Building the Kantorovich potential of three electrons on 9 sites of a face-centred cubic lattice

A finite lattice model has three electrons, at most one per site. With coordinates in units of 1/√2, the sites are A (4,1,0), B (3,2,0), C (2,0,1), D (4,0,1), E (3,1,1), F (1,0,2), G (2,1,2), H (1,1,3), J (0,1,4). The Coulomb pair energy 100/r is rounded to w = 100, 71, 58, 50, 45, 41, 38, 33, 28, 25 at squared distances r² = 1, 2, 3, 4, 5, 6, 7, 9, 13, 16. The mean occupations are ρ = A 0.15, B 0.15, C 0.2, D 0.15, E 0.2, F 0.35, G 0.3, H 0.55, J 0.95. A plan is a mixture of configurations (lists of occupied sites) with these means, and V is the least mean repulsion of any plan. No quantum state with these occupations has less.

The pair energies are
    B  C   D   E   F   G   H   J
A 100 58 100 100  38  50  33  25
B     58  58 100  41  58  38  28
C         71 100 100 100  58  38
D            100  45  58  38  28
E                 58 100  50  33
F                    100 100  58
G                        100  50
H                            100

Given any potential u on the sites, call a configuration's repulsion minus its sum of u its net energy. If c is the lowest of the 84 net energies, averaging gives V ≥ c + Σ u_i ρ_i. Start from the Hartree potential Σ_{j≠i} w_ij ρ_j, rounded: u = A 132, B 135, C 181, D 139, E 174, F 190, G 202, H 198, J 117. The lowest is ACH, with c = 149 − 132 − 181 − 198 = −362, so V ≥ −362 + 479.05 = 117.05.

If every lowest configuration has at most k electrons in a set S, but ρ(S) > k, raising u on S by δ gains δ(ρ(S) − k), until a fuller configuration ties. Each step scans many sets for an S with a large gain. It lists the configurations that are lowest, then one that ties with them soonest and its present net energy. A site written twice counts double, and is raised by 2δ.
1. S = J has ρ = 0.95 but gets none from ACH. EFJ has 1 there, at 149 − 174 − 190 − 117 = −332, so δ = 30. Now u = (132, 135, 181, 139, 174, 190, 202, 198, 147), c = −362, V ≥ 145.55.
2. S = HJ has ρ = 1.5 but gets 1 from ACH, EFJ. EHJ has 2 there, at 183 − 174 − 198 − 147 = −336, so δ = 26. Now u = (132, 135, 181, 139, 174, 190, 202, 224, 173), c = −388, V ≥ 158.55.
3. S = FGHJ has ρ = 2.15 but gets at most 2 from ACH, EFJ, EHJ. FGJ has 3 there, at 208 − 190 − 202 − 173 = −357, so δ = 31. Now u = (132, 135, 181, 139, 174, 221, 233, 255, 204), c = −450, V ≥ 163.2.
4. S = ABCD has ρ = 0.65 but gets none from EFJ, EHJ, FGJ. AGJ has 1 there, at 125 − 132 − 233 − 204 = −444, so δ = 6. Now u = (138, 141, 187, 145, 174, 221, 233, 255, 204), c = −450, V ≥ 167.1.
5. S = ABDFHJ has ρ = 2.3 but gets 2 from AGJ, CHJ, EFJ, EHJ, FGJ. AFH has 3 there, at 171 − 138 − 221 − 255 = −443, so δ = 7. Now u = (145, 148, 187, 152, 174, 228, 233, 262, 211), c = −464, V ≥ 169.2.
6. S = BD has ρ = 0.3 but gets none from AFH, AGJ, CHJ, EFJ, EHJ, FGJ. BFJ has 1 there, at 127 − 148 − 228 − 211 = −460, so δ = 4. Now u = (145, 152, 187, 156, 174, 228, 233, 262, 211), c = −464, V ≥ 170.4.
7. S = ABDFGHHJJ has ρ = 4.1 but gets at most 4 from AFH, AGJ, BFJ, CHJ, DFJ, DGJ, EFJ, EHJ, FGJ. DHJ has 5 there, at 166 − 156 − 262 − 211 = −463, so δ = 1. Now u = (146, 153, 187, 157, 174, 229, 234, 264, 213), c = −468, V ≥ 170.5.

The lowest configurations can now be mixed into ρ, and such a plan attains the bound:
probability | configuration | repulsion | sum of u
0.2 | CHJ | 58 + 38 + 100 = 196 | 664
0.2 | EHJ | 50 + 33 + 100 = 183 | 651
0.15 | BFJ | 41 + 28 + 58 = 127 | 595
0.15 | FGJ | 100 + 58 + 50 = 208 | 676
0.1 | AGJ | 50 + 25 + 50 = 125 | 593
0.1 | DHJ | 38 + 28 + 100 = 166 | 634
0.05 | AFH | 38 + 33 + 100 = 171 | 639
0.05 | DGJ | 58 + 28 + 50 = 136 | 604
Hence V = 0.2·196 + 0.2·183 + 0.15·127 + 0.15·208 + 0.1·125 + 0.1·166 + 0.05·171 + 0.05·136 = 170.5, which is 68.9 below the mean field, Σ_{i<j} w_ij ρ_i ρ_j ≈ 239.4. Relative to that 68.9, the gap was 78% initially, 17% after step 2, 4.9% after step 4 and 0.15% after step 6.

Since c doesn't depend on ρ, the same u is a tangent bound for every other density:
charge moved | tangent bound | exact | an optimal plan
0.05 from G to J | 170.5 − 0.05·21 = 169.45 | 169.5 | 0.2 CHJ + 0.2 EHJ + 0.15 BFJ + 0.15 DHJ + 0.15 FGJ + 0.1 AGJ + 0.05 AFJ
0.1 from D to C | 170.5 + 0.1·30 = 173.5 | 173.5 | 0.3 CHJ + 0.2 EHJ + 0.15 BFJ + 0.15 FGJ + 0.1 AGJ + 0.05 AFH + 0.05 DGJ
0.2 from G to C | 170.5 − 0.2·47 = 161.1 | 162.1 | 0.35 CHJ + 0.15 DFJ + 0.15 EHJ + 0.1 AGJ + 0.1 BFJ + 0.05 AFJ + 0.05 BCH + 0.05 EFJ
0.6 from J to A | 170.5 − 0.6·67 = 130.3 | 149.9 | 0.25 AGJ + 0.2 ACH + 0.15 AFH + 0.1 AEH + 0.1 BDH + 0.1 EFJ + 0.05 AFG + 0.05 BDF